A moment hierarchy for spins 3/2 on an elongated hexagonal cupola

All 30 sites have spin s = 3/2. H = Σ J Sᵢ·Sⱼ over 54 bonds:
J = 1 on the path 1–2–…–12, the path 13–14–…–24, the path 25–26–…–30, 1–12, 1–13, 1–25, 2–14, 2–25, 3–15, 3–26, 4–16, 4–26, 5–17, 5–27, 6–18, 6–27, 7–19, 7–28, 8–20, 8–28, 9–21, 9–29, 10–22, 10–29, 11–23, 11–30, 12–24, 12–30, 13–24, 25–30
It has 1.2×10¹⁸ states and 12 site symmetries. Enclose its ground-state energy E₀.

Bounds are rounded outwards (lower ones down, upper ones up). Gaps and percentages come from the printed bounds.

Luttinger–Tisza. As a matrix, J + diag(μ) ⪰ 0 for μ = 3.07 on {1…12}, 2.94 on {13…24} and 2.74 on {25…30}. Then H + ½Σ μSᵢ² is a sum of squares, and E₀ ≥ −½Σ μ s(s+1) = −½(12×3.07×3.75 + 12×2.94×3.75 + 6×2.74×3.75) ≥ −166.05. With s² instead, unentangled states have ⟨H⟩ ≥ −99.63.

Or split H into solvable pieces and their symmetry images, and add up the minima. S(A) sums the spins on the sites A:
  0.5 S₁₃·S(1,14,24) ≥ −0.5×(3/2)×(9/2 + 1) = −4.125 [12 images]
  0.5 S₁·S(12,13) ≥ −0.5×(3/2)×(3 + 1) = −3 [12 images]
  0.5 S(1,2,25)² ≥ 0.5×(1/2)×(3/2) = 0.375; likewise S(3,4,26)², S(5,6,27)², S(7,8,28)², S(9,10,29)² and S(11,12,30)²
  0.5 S₂₅·S(26,30) ≥ −0.5×(3/2)×(3 + 1) = −3 [6 images]
Pairs in several pieces get their full J: 2×0.5 = 1 on 1–12, 1–13, 13–14, 13–24, 25–26 (and pairs equivalent by symmetry). Subtract the squares' s(s+1) terms, 9×3.75 = 33.75. So E₀ ≥ −12×4.125 − 12×3 + 6×0.375 − 6×3 − 33.75 = −135. Luttinger–Tisza's optimum would make 0.5 S₁₃·S(1,14,24) ≈ −5.5, below its minimum.

Matrix-product states of spin 0 keeping 10, 30, 100 and 300 multiplets (150 s) certify E₀ ≤ −108.85, −113.94, −116.26 and −116.78. From below, minimize ⟨H⟩ over moments that obey ⟨O†O⟩ ≥ 0 for O in a growing span of operators, and two commutator conditions that any ground state meets. Quadratics are Sᵢ·Sⱼ, Sᵢ×Sⱼ and the symmetric traceless tensors SᵢᵃSⱼᵇ (also with i = j). Gaps are relative to the best trial energy, −116.78:
  the identity and the 30 spins, which is Luttinger–Tisza with the best μ (45 moments, <0.1 s): E₀ ≥ −165.85, gap 42%
  + quadratics on the 54 bonds (598 moments, 0.4 s): E₀ ≥ −120.42, gap 3.1%
  + quadratics on 144 pairs within distance 2 (2594 moments, 12 s): E₀ ≥ −119.73, gap 2.5%
  + ⟨[H, Sᵢ·Sⱼ×Sₖ]⟩ = 0 on connected sites (2594 moments, 15 s): no gain at this precision
  + ⟨[O†, [H, O]]⟩ ≥ 0 on bonds (2594 moments, 16 s): no gain at this precision
So −3.991 ≤ E₀/30 ≤ −3.892. Entanglement gains at least −99.63 + 116.78 = 17.15, and the enclosure's width, 2.95, is 17% of that.

The quadratics gain 46.12 in reaching −119.73. That bound falls to −123.83 (9% of the gain lost) without Sᵢ·Sⱼ, falls to −149.41 (64% of the gain lost) without Sᵢ×Sⱼ and barely changes without the tensors.

Uncertified mean ⟨Sᵢ·Sⱼ⟩ in the last relaxation (trial state in brackets), for 84 of the 435 pairs:
  distance 1: −1.83 (−1.89) on 6 pairs like 1–2, −2.66 (−2.64) on 6 pairs like 1–12, −2.63 (−2.62) on 12 pairs like 1–13, −1.15 (−0.95) on 12 pairs like 1–25, −2.54 (−2.51) on 6 pairs like 13–14, −2.66 (−2.61) on 6 pairs like 13–24, −2.70 (−2.69) on 6 pairs like 25–26
  distance 2: 1.36 (1.43) on 12 pairs like 1–3
  distance 3: −1.82 (−1.71) on 6 pairs like 1–4
  distance 4: 1.78 (1.62) on 12 pairs like 1–5
The pieces' gap of 16% arises as the trial state's unrounded correlations give 0.5 S₁₃·S(1,14,24) ≈ −3.87 against −4.125, 0.5 S₁·S(12,13) ≈ −2.63 against −3, 0.5 S(1,2,25)² ≈ 1.8 against 0.375 and 0.5 S₂₅·S(26,30) ≈ −2.69 against −3.

With ⟨H⟩ at most the trial energy, quadratics and commutators certify that in any ground state ⟨Sᵢ·Sⱼ⟩, averaged over the 12 pairs like 1–25, is in [−1.72, −0.42], out of [−3.75, 2.25]. Likewise S(S+1) ≤ 35, so the total spin is at most 5.